A static Holstein distortion of the extended Hubbard model on a branched chain with eight sites per cell at n = 1/2

Spin-½ electrons move on an infinite one-dimensional lattice with sites A, B, C, D, E, F, G and L in each cell. Each cell's bonds, with the far end's cell offset in brackets, are of three types:
  α: A–C, E–G
  β: B–D, F–L
  γ: B–G, C–D, G–L, F–C(1)
Coordination numbers are 1 for A and E, 2 for B, D, F and L, and 3 for C and G.

  H = Σ_bonds [−t T_ij + V n_i n_j] + Σ_sites U d_i,

with T_ij = Σ_σ (c†_iσ c_jσ + h.c.), n_i = n_i↑ + n_i↓ and d_i = n_i↑ n_i↓. Here t = 1, V = 2 and U = 6. There are n = 1/2 electrons per site, or 4 per cell, and e is the ground-state energy per site. A static distortion adds u n_i to H on C, and subtracts it on G, at an elastic cost Ku² per site, with |u| ≤ 4. For which K does the minimum of Φ = e(u) + Ku² provably lie at u ≠ 0, and where?

Bounds on e, Φ and |u| are rounded outwards (lower ones down, upper ones up), and the limits on K down. Gaps come from the printed numbers.

Lower bounds come from Anderson's argument. In a symmetry-averaged state equivalent terms have equal means, so one cell of H − μ Σ n_i has the same mean as any cluster operator h with the same total coefficient for each type of term. That mean is at least the lowest level of h over all particle numbers, or the sum of these if several clusters share h. The equivalent sites are A ~ E, B ~ D ~ F ~ L and C ~ G. At u ≠ 0 only the symmetries that keep the distortion count, so some types split. The coefficients are optimized on the sites A0 B0 C0 D0 (I) and B0 E0 G0 L0 (II), and then on A0 B0 C0 D0 E0 G0 L0 and E0 F0 G0 L0 A1 C1 D1, in 4 s a point. Sites are named by position, so B1 is site B of cell 1. Upper bounds are from matrix-product states of bond dimension up to 56. The gap between the two is given relative to the energy 0.9706 that the undistorted trial state gains over uncorrelated sites, filled at random so as to minimize just the on-site terms. At u = 0 these have energy 0.5000.

At u = 0, with sites numbered from 1 as listed, the coefficients on four sites, at μ = 0.73, round to
  h on I = −0.41 T_13 − 2 T_24 − 2.11 T_34 + 0.4 d_1 + 5.56 d_2 + 14.2 d_4 + 0.94 d_3 − 0.87 n_1 n_3 + 4 n_2 n_4 + 0.77 n_3 n_4 + 0.39 n_1 − 0.98 n_2 − 0.05 n_4 + 1.54 n_3.
  h on II = −1.59 T_23 − 1.89(T_13 + T_34)/2 + 11.6 d_2 + 4.24(d_1 + d_4)/2 + 11.06 d_3 + 4.87 n_2 n_3 + 7.23(n_1 n_3 + n_3 n_4)/2 − 1.85 n_2 − 1.89(n_1 + n_4)/2 − 3 n_3.
With 0, 1, 2, … electrons the lowest levels are about 0.00, −3.010, −3.011, −3.012, −3.009, −1.80, 2.09, 14.26, 38.50 on I; 0.00, −4.471, −4.470, −4.467, −3.23, −1.88, 7.45, 29.29, 61.82 on II. The proved minima give e ≥ [−3.0120 − 4.4711 + 0.73 × 4]/8 ≥ −0.5704. A separate certificate, not shown, has less rounded coefficients, and its own minima over all particle numbers give −0.5702.

At u = 2, the coefficients on four sites, at μ = −0.09, round to
  h on I = −T_13 − 2 T_24 − 2 T_34 + 6 d_1 + 0.9 d_2 + 6 d_3 + 12 d_4 + 2 n_1 n_3 + 4 n_2 n_4 + 4 n_3 n_4 + 2.09 n_3 + 0.09 n_1 + 0.7 n_2 + 0.18 n_4.
  h on II = −2(T_13 + T_34)/2 − T_23 + 11.1(d_1 + d_4)/2 + 6 d_2 + 6 d_3 + 4(n_1 n_3 + n_3 n_4)/2 + 2 n_2 n_3 − 1.91 n_3 − 0.52(n_1 + n_4)/2 + 0.09 n_2.
The levels are about 0.00, −2.221, −2.218, −0.34, 3.72, 11.98, 23.07, 42.17, 71.02 on I; 0.00, −2.973, −2.973, −1.64, 1.75, 8.01, 14.56, 25.90, 42.42 on II. The proved minima give e ≥ [−2.2209 − 2.9735 − 0.09 × 4]/8 = −0.6943. A separate certificate with less rounded coefficients gives −0.6940.

The table's other lower bounds, including all those on 7 sites, come from separate certificates that are not shown. Unless stated otherwise, what follows uses the better lower bound in each row.
u | lower bound, 4 sites | lower bound, 7 sites | upper bound | gap
0 | −0.5702 | −0.4942 | −0.4706 | 2.4%
0.25 | −0.6033 | −0.4957 | – | –
0.5 | −0.6096 | −0.5003 | −0.4769 | 2.4%
1 | −0.6296 | −0.5179 | −0.4952 | 2.3%
1.5 | −0.6582 | −0.5456 | −0.5238 | 2.2%
2 | −0.6940 | −0.5818 | −0.5608 | 2.2%
2.5 | −0.7381 | −0.6248 | −0.6043 | 2.1%
3 | −0.7911 | −0.6735 | −0.6532 | 2.1%
4 | −0.9169 | −0.7864 | – | –

The lattice distorts if some trial state has Φ below the lower bound at u = 0:
  u = 0.5: −0.4769 is too high
  u = 1: (−0.4942 + 0.4952)/1² proves it for K < 0.001
  u = 1.5: (−0.4942 + 0.5238)/1.5² proves it for K < 0.013
  u = 2: (−0.4942 + 0.5608)/2² proves it for K < 0.016
  u = 2.5: (−0.4942 + 0.6043)/2.5² proves it for K < 0.017
  u = 3: (−0.4942 + 0.6532)/3² proves it for K < 0.017
So u ≠ 0 for every K < 0.017. The bound from four sites would reach K < 0.009. If the trial energy at u = 0 were exact, the limit would be 0.025.

A symmetry reverses u, and e is concave in u since H is linear in it. So between grid points e lies above the chords of the lower bounds. At K = 0.014 the best trial state has Φ ≤ −0.6532 + 0.014 × 3² ≤ −0.5272.
range of u | slope of the chord | Φ is at least | verdict
0 to 0.25 | −0.006 | −0.4949 | excluded
0.25 to 0.5 | −0.0184 | −0.4968 | excluded
0.5 to 1 | −0.0352 | −0.5039 | excluded
1 to 1.5 | −0.0554 | −0.5141 | excluded
1.5 to 2 | −0.0724 | −0.5258 | excluded
2 to 2.5 | −0.086 | −0.5373 | possible
2.5 to 3 | −0.0974 | −0.5475 | possible
3 to 4 | −0.1129 | −0.5624 | possible
Solving for the crossings, and rounding outwards, leaves 2.04 ≤ |u| ≤ 4.

At K = 0.0097, u = 3 gives Φ ≤ −0.5659, which leaves 2.53 ≤ |u| ≤ 4. At K = 0.03, u = 0 gives Φ ≤ −0.4706, which leaves |u| ≤ 1.79. At K = 0.09, u = 0 gives Φ ≤ −0.4706, which leaves |u| ≤ 0.62.